Four strictly correlated electrons in a dot of 15 squares

In the continuous plane, the density ρ is constant on unit squares, listed with their lowest corners: A (3,0) 0.15, B (3,1) 0.2, C (1,2) 0.35, D (2,2) 0.35, E (3,2) 0.2, F (4,2) 0.25, G (1,3) 0.35, H (2,3) 0.4, J (3,3) 0.3, K (4,3) 0.2, L (5,3) 0.15, M (0,4) 0.35, P (1,4) 0.25, Q (2,4) 0.4, R (4,4) 0.1. Pairs at distance d repel with w = 1/d. V is the least mean repulsion of any plan, a joint distribution of the 4 positions with density ρ.

Bounds on V are rounded outwards (lower ones down, upper ones up). Gaps come from the printed numbers.

With ∫rρ = (10.75, 13.1) and ∫r²ρ ≈ 83.27, the mean d² of a pair is at most (2/3)(83.27 − 287.17/4) ≈ 7.65, which would need a fixed centre of mass. As w is falling and convex in d², V ≥ 2.169.

A plan on cell centres becomes a continuous one, with the same distances, when all particles slide together across their cells. This one gives V ≤ 2.731:
probability | cells | d² | repulsion, rounded
0.05 | ACJQ | 8, 9, 17, 5, 5, 2 | 0.354 + 0.333 + 0.243 + 0.447 + 0.447 + 0.707 = 2.531
0.05 | ADJP | 5, 9, 20, 2, 5, 5 | 0.447 + 0.333 + 0.224 + 0.707 + 0.447 + 0.447 = 2.605
0.05 | AGJQ | 13, 9, 17, 4, 2, 2 | 0.277 + 0.333 + 0.243 + 0.500 + 0.707 + 0.707 = 2.767
0.15 | BCJP | 5, 4, 13, 5, 4, 5 | 0.447 + 0.500 + 0.277 + 0.447 + 0.500 + 0.447 = 2.618
0.05 | BHKM | 5, 5, 18, 4, 5, 17 | 0.447 + 0.447 + 0.236 + 0.500 + 0.447 + 0.243 = 2.320
0.05 | CFHP | 9, 2, 4, 5, 13, 2 | 0.333 + 0.707 + 0.500 + 0.447 + 0.277 + 0.707 = 2.971
0.1 | CHKM | 2, 10, 5, 4, 5, 17 | 0.707 + 0.316 + 0.447 + 0.500 + 0.447 + 0.243 = 2.660
0.2 | DFGQ | 4, 2, 4, 10, 8, 2 | 0.500 + 0.707 + 0.500 + 0.316 + 0.354 + 0.707 = 3.084
0.05 | DGKQ | 2, 5, 4, 9, 2, 5 | 0.707 + 0.447 + 0.500 + 0.333 + 0.707 + 0.447 = 3.141
0.05 | DGLQ | 2, 10, 4, 16, 2, 10 | 0.707 + 0.316 + 0.500 + 0.250 + 0.707 + 0.316 = 2.796
0.1 | EHLM | 2, 5, 13, 9, 5, 26 | 0.707 + 0.447 + 0.277 + 0.333 + 0.447 + 0.196 = 2.407
0.1 | EHMR | 2, 13, 5, 5, 5, 16 | 0.707 + 0.277 + 0.447 + 0.447 + 0.447 + 0.250 = 2.575

For a lower bound, take any plan and round each coordinate up or down at random, independently and without bias, to a mesh of spacing h. That adds a variance of h²/6 on average, so if w″ ≤ κ the repulsion rises by at most κh²/6 for each pair and axis, or 2κh² in all. Lowering 1/d to (3c² − d²)/(2c³) for d < c makes κ = 2/c³. Whatever the plan, each cell's weight goes equally to its corners, giving node occupations m. So for any potential u on the nodes, the rounded plan costs at least the mesh bound, Σmu + min(repulsion − Σu), minimized over all their configurations. For h = 1 and c = 2.4, with an optimal u rounded:
y = 0, x = 3, 4: m = 0.0375, 0.0375; u = 0.047, 0
y = 1, x = 3, 4: m = 0.0875, 0.0875; u = 0.274, 0.196
y = 2, x = 1, 2, 3, 4, 5: m = 0.0875, 0.175, 0.1875, 0.1625, 0.0625; u = 0.371, 0.563, 0.598, 0.468, 0.216
y = 3, x = 1, 2, 3, 4, 5, 6: m = 0.175, 0.3625, 0.3125, 0.2375, 0.15, 0.0375; u = 0.533, 0.745, 0.771, 0.597, 0.306, 0.053
y = 4, x = 0, 1, 2, 3, 4, 5, 6: m = 0.0875, 0.2375, 0.35, 0.275, 0.15, 0.1125, 0.0375; u = 0.226, 0.515, 0.702, 0.717, 0.537, 0.248, 0.029
y = 5, x = 0, 1, 2, 3, 4, 5: m = 0.0875, 0.15, 0.1625, 0.1, 0.025, 0.025; u = 0.121, 0.314, 0.455, 0.457, 0.289, 0.116
Rounded down, Σmu is 2.0514 and the minimum is 0.2592, with particles at (4, 2), (1, 3), (1, 4) and (4, 4).

Finer meshes, with upper bounds from sliding plans across cells of side h (the best of which stands for V in gap/V), give
h | nodes | c | mesh bound | 2κh², rounded up | V ≥ | V ≤ | gap/V | time
1 | 28 | 2.4 | 2.310 | 0.290 | 2.020 | 2.731 | 27% | 0.07 s
1/2 | 85 | 2 | 2.463 | 0.125 | 2.338 | 2.588 | 9.7% | 2 s

Averages over the finest plan (uncertified):
one electron in | the others' centre | nearest neighbour
A, around (3.5, 0.5) | (2.6, 3.6) | 2.7
B, around (3.5, 1.5) | (2.4, 3.8) | 2.1
C, around (1.5, 2.5) | (3.1, 3.6) | 1.8
D, around (2.5, 2.5) | (2.7, 3.6) | 1.6
E, around (3.5, 2.5) | (2.5, 3.7) | 1.9
F, around (4.5, 2.5) | (2.0, 3.6) | 2.0
G, around (1.5, 3.5) | (3.2, 3.1) | 1.7
H, around (2.5, 3.5) | (2.6, 3.3) | 1.7
J, around (3.5, 3.5) | (2.4, 3.0) | 1.8
K, around (4.5, 3.5) | (1.9, 3.3) | 2.1
L, around (5.5, 3.5) | (2.3, 3.3) | 2.5
M, around (0.5, 4.5) | (3.0, 3.1) | 2.1
P, around (1.5, 4.5) | (3.2, 2.8) | 1.8
Q, around (2.5, 4.5) | (2.8, 2.8) | 1.7
R, around (4.5, 4.5) | (2.4, 2.9) | 2.4